Rabi model: lowest level of a sector

A doublet (σz = ±1, σ₊ = σ₋† = |↑⟩⟨↓|) couples to an untruncated oscillator a. In units of a's quantum,
H = a†a + 2.5σz + 0.6(a + a†)(σ₊ + σ₋).
Enclose the lowest energy E among the states that H connects to |0,↑⟩ (no quanta).

Bounds are rounded outwards (lower ones down, upper ones up). Gaps, misses and percentage errors come from the printed numbers.

aσ₋ annihilates |0,↑⟩, and a†σ₋ and a†σ₊ alternately generate |0,↑⟩, |1,↓⟩, |2,↑⟩, |3,↓⟩, |4,↑⟩, …. In this chain d(n) = ⟨n|H|n⟩ and β(n) = ⟨n−1|H|n⟩², counting sites from 0.
|2j,↑⟩: d(2j) = 2j + 2.5, β(2j) = 0.36(2j).
|2j+1,↓⟩: d(2j+1) = (2j+1) − 2.5 = 2j − 1.5, β(2j+1) = 0.36(2j+1).
Thus d = 2.5, −1.5, 4.5, 0.5, 6.5, 2.5, 8.5, 4.5, … and β = 0, 0.36, 0.72, 1.08, 1.44, 1.8, 2.16, 2.52, ….

For any weight q > 0, a link can lower the energy by at most qψ(n)² + (β/q)ψ(n−1)², by a completed square. So H ≥ diag R, with R(n) = d(n) − q(n) − β(n+1)/q(n+1) and q(0) = 0. The weights q(2j) = 2j and q(2j+1) = 0.09(2j+1) give
R(2j) = 2j + 2.5 − 2j − 4 = −1.5,
R(2j+1) = 2j − 1.5 − 0.09(2j+1) − 0.36 = 1.82j − 1.95.
So R = −1.5, −1.95, −1.5, −0.13, −1.5, … and E ≥ R(1) = −1.95.

Now keep sites 0 to 4 exact. For the tail, q(2j) = 0.9(2j) and q(2j+1) = 0.6(2j+1) give
R(2j) = 2j + 2.5 − 0.9(2j) − 0.6 = 0.2j + 1.9,
R(2j+1) = 2j − 1.5 − 0.6(2j+1) − 0.4 = 0.8j − 2.5.
Beyond site 4, R(n) ≥ R(5) = −0.9 ≥ x = −1.7123, so there the pivots of H − x, eliminated inwards by p(n) = d(n) − x − β(n+1)/p(n+1), are at least q(n). From q(5) = 3, rounding down:
p(4): 8.2123 − 1.8/3 → 7.6123
p(3): 2.2123 − 1.44/7.6123 → 2.0231
p(2): 6.2123 − 1.08/2.0231 → 5.6784
p(1): 0.2123 − 0.72/5.6784 → 0.0855
p(0): 4.2123 − 0.36/0.0855 → 0.0017
All are positive, so E ≥ −1.7123. The state ψ = (14, −100, 15, −8, 1) has Σψ² = 10486 and Σdψ² = 490 − 15000 + 1012.5 + 32 + 6.5 = −13459, and the links subtract 2(1400√0.36 + 1500√0.72 + 120√1.08 + 8√1.44) ≥ 4494.1, so ⟨H⟩ ≤ (−13459 − 4494.1)/10486 ≤ −1.7121.

The coupling lowers the level by S = d(1) − E ≈ 0.212. Each row is a separate certificate, whose pivots keep more digits than the worked ones.
last site kept | lower (pivots) | upper (chain cut there) | gap/S | time
1 | −1.99 | −1.58 | 1.9 | 3 ms
2 | −1.714 | −1.701 | 0.061 | 3 ms
3 | −1.7136 | −1.7112 | 0.011 | 3 ms
4 | −1.712261 | −1.712183 | 3.7e-4 | 3 ms
6 | −1.71224023 | −1.71224002 | 9.9e-7 | 3 ms
7 | −1.7122401697 | −1.7122401601 | 4.5e-8 | 3 ms

The bound −1.95 misses by 112% of S, of which 12% is ⟨R⟩ − R(1) and 88% the dropped squares. Uncertified, ⟨a†a⟩ ≈ 1.01 and ⟨σz⟩ ≈ −0.918.

Second-order perturbation theory about site 1 gives −1.5 − 0.36/4 − 0.72/6 ≈ −1.7100, which is too high by 1.1% of S. Without the even links (rotating-wave approximation) the lowest level is in the pair |0,↑⟩, |1,↓⟩, at 0.5 − √(2² + 0.36) ≈ −1.5881, which is too high by 59% of S.

With the couplings scaled by λ, new round weights, and the miss and S taken from each row's upper bound:
λ | bound from the least R | E | its miss/S
0.25 | −1.5285 | [−1.5132, −1.5131] | 118%
0.5 | −1.6150 | [−1.5527, −1.5526] | 119%
1.5 | −2.510 | [−1.987, −1.986] | 108%
2 | −3.240 | [−2.393, −2.392] | 95%
3 | −5.24 | [−3.76, −3.75] | 66%